Proving the ground-state spin of a ligand-bridged pair of ions of spin 1/2 and 1, with an extra electron as the hopping varies

The cluster has four orbitals and six electrons, with model parameters in eV:
- ion A: orbital d₁ at ε = −2; U = 4
- ligand L: orbital p at ε = 0; no interaction
- ion B: orbitals d₁ and d₂ at ε = −4.8; U = 4, J = 0.6
Each atom has Σ εᵢnᵢ + U Σ nᵢ↑nᵢ↓, plus Kanamori's (U − 5J/2)nᵢnⱼ − 2J Sᵢ·Sⱼ + J(c†ᵢ↑c†ᵢ↓cⱼ↓cⱼ↑ + h.c.) for each pair of its orbitals. The hopping −t Σσ (c†ᵢσ cⱼσ + h.c.) has t = 0.6 for A(d₁)–L(p) and B(d₁)–L(p).

Let H(λ) be this Hamiltonian with every hopping multiplied by λ. E(S) is the finite model's lowest energy with six electrons and total spin S. Which spin is lowest at each point of 0.8 ≤ λ ≤ 2?

Lower bounds are rounded down, intervals where the spin is proved are rounded inwards, and those that contain a crossing outwards. Percentages come from the printed intervals.

Values on a grid prove nothing in between, but each E is a minimum of functions linear in λ, and so is concave. It therefore lies above the chord through any two lower bounds, between their points, and below the straight line ⟨H(λ)⟩ of any one trial state, whose slope is that state's hopping energy per unit λ. The lower bounds below come from verified Cholesky factorizations (the numbers of multiplets are 10 for S = 0 and six for S = 1; 0.06 s in all), and the lines from the lowest state at each point, rounded upwards.

λ | E(0) ≥ | line above E(0) | E(1) ≥ | line above E(1)
0.8 | −7.5830 | −7.1957 − 0.484λ | −7.6087 | −7.2273 − 0.4765λ
1.1 | −7.7606 | −6.9904 − 0.7001λ | −7.7680 | −7.131 − 0.5789λ
1.15 | −7.7965 | −6.9507 − 0.7353λ | −7.7973 | −7.1157 − 0.5926λ
1.2 | −7.8341 | −6.91 − 0.77λ | −7.8272 | −7.1006 − 0.6053λ
2 | −8.6341 | −6.2682 − 1.1828λ | −8.3698 | −6.9076 − 0.731λ

The lines above E(0) from λ = 1.2 and 2 meet at λ ≈ 1.55475, at a height of −8.1072. The rival chord, under E(1), is at −8.0678 there and clears both ends too, so S = 0 on that whole interval. Between λ = 1.2 and 1.15, the chord under E(1) minus the line −6.91 − 0.77λ above E(0) goes from 0.0068 to −0.0018, which gives S = 0 from 1.2 down to 1.161. The points were chosen one at a time, each near the middle of a long stretch that was still open. Using every interval's chords and the lines from its two ends, they decide this much:

point added | proved | share of the range left open
0.8 and 2 | S = 1 on (0.8, 0.86); S = 0 on (1.52, 2) | 55%
1.2 | S = 1 on (0.8, 0.96); S = 0 on (1.17, 2) | 18%
1.1 | S = 1 on (0.8, 1.146); S = 0 on (1.162, 2) | 1.3%
1.15 | S = 1 on (0.8, 1.1543); S = 0 on (1.1574, 2) | 0.26%

The triplet and the singlet cross somewhere in 1.1543 ≤ λ ≤ 1.1574. At λ = 1.15 their lines' slopes are −0.5926 and −0.7353, so raising λ favours the singlet.